Vibrational levels v = 0 to 3 of ¹³³Cs³⁴S

The ²Π state of ¹³³Cs³⁴S, not rotating and with electron spin ignored, is modelled in cm⁻¹ on the whole line by

H = −0.6231 d²/dx² + V, V = 13980y² − 700y³ + 1300y⁴ + 1400y⁵ + 700y⁶, y = 1 − e⁻ˣ < 1.

Here x = 1(r − 3.104) for a bond length r in Å, and the reduced mass 27.054 u gives the kinetic coefficient K = 0.6231. V was fitted to CCSD(T)/def2-TZVPP energies from 2.81 to 3.55 Å (rms error 0.2 cm⁻¹ about its unrounded minimum) and made to keep a single well outside that range; the rounded numbers define H.

Enclose the eigenvalues E₀ < … < E₃. Could a single Morse curve have these 4 levels? All claims are about this model, not about experiment.

Bounds, including derived ones and any figure marked "at least", are rounded outwards (lower ones down, upper ones up). Unless stated otherwise, widths and differences come from the printed numbers.

A lower bound on E₃ from a trial function needs one on E₄ first. The Morse curve M = 14000(y − 0.0007)² − 2 lies under V, since V − M ≈ 1.993 + 19.6y − 20y² − 700y³ + 1300y⁴ + 1400y⁵ + 700y⁶ is never negative for y ≤ 1 (Sturm's theorem). Its levels, 186.6675(v + ½) − 0.6231(v + ½)² − 2, are lower bounds by the min–max principle: E₀ ≥ 91.1, E₁ ≥ 276.5, E₂ ≥ 460.7, E₃ ≥ 643.7 and E₄ ≥ 825.3.

As trial functions take φ_v = exp(−(149.5 − v)x − 150.1e⁻ˣ) L_v^(299 − 2v)(300.2e⁻ˣ), with L a Laguerre polynomial. They are the eigenfunctions of a Morse curve close to 14038(y − 0.000666)², and their mean energies ε and variances σ² are rational. Kato's inequalities, ε − σ²/(β − ε) ≤ E_v ≤ ε + σ²/(ε − α) for E_(v−1) ≤ α < ε < β ≤ E_(v+1), pass each level's best bound so far to its neighbour. Going down, the first step is 646.24904 − 2.5070/(825.3 − 646.24904) for E₃. Going up from E₀ ≤ 93.2140, the first step is 278.70863 + 1.033/185.49463 for E₁.

v | ε | σ² | lower | upper
0 | 93.21394 | 0.5858 | 93.2107 | 93.2140
1 | 278.70863 | 1.033 | 278.7030 | 278.7142
2 | 463.05086 | 1.165 | 463.0444 | 463.0572
3 | 646.24904 | 2.5070 | 646.2350 | 646.2628

Lehmann's method uses all functions at once: if (H − λ)(H − 825.3) is negative on a j-dimensional space, at least j levels lie between λ and 825.3, and as at most 4 lie below that, E_(4−j) > λ. Take exp(−(146.5 + k)x − 150.1e⁻ˣ) for k = 0, …, N − 1, which span φ₀ to φ₃ at N = 4. With Ritz values from above, the widths, in parts per million of the fundamental (185.5 cm⁻¹), are as follows. The first row is the table above, and the others are taken before rounding. Only the first row's time includes optimizing the exponents.

functions | E₀ | E₁ | E₂ | E₃ | time
one each | 18 | 60 | 69 | 150 | 500 ms
N = 4 | 0.21 | 3.5 | 14 | 71 | 7 ms
N = 8 | <0.001 | <0.001 | <0.001 | 0.38 | 10 ms
N = 12 | <0.001 | <0.001 | <0.001 | <0.001 | 10 ms

Combining the same 4 functions divides the width by 86 for E₀, and by 2.1 for E₃. For v = 1, ε is provably below E_v (by 0.00070), so the mean alone would have been a false upper bound. The best of these enclosures for ¹³³Cs³⁴S, rounded outwards, are:

v | E_v | E_v − 2E_(v−1) + E_(v−2)
0 | [93.21126, 93.21127] | –
1 | [278.70933, 278.70934] | –
2 | [463.05031, 463.05032] | [−1.15711, −1.15707]
3 | [646.24358, 646.24359] | [−1.14773, −1.14769]

A Morse spectrum has equal second differences, so these levels are not one. Extrapolating it from the lowest three gives 3E₂ − 3E₁ + E₀ for v = 3. That lies in [646.23417, 646.23424], and is too low by at least 0.0093 cm⁻¹.

Gaps and ratios use the printed bounds unless stated. Intermediate decimals and uncertified values are each rounded from full precision.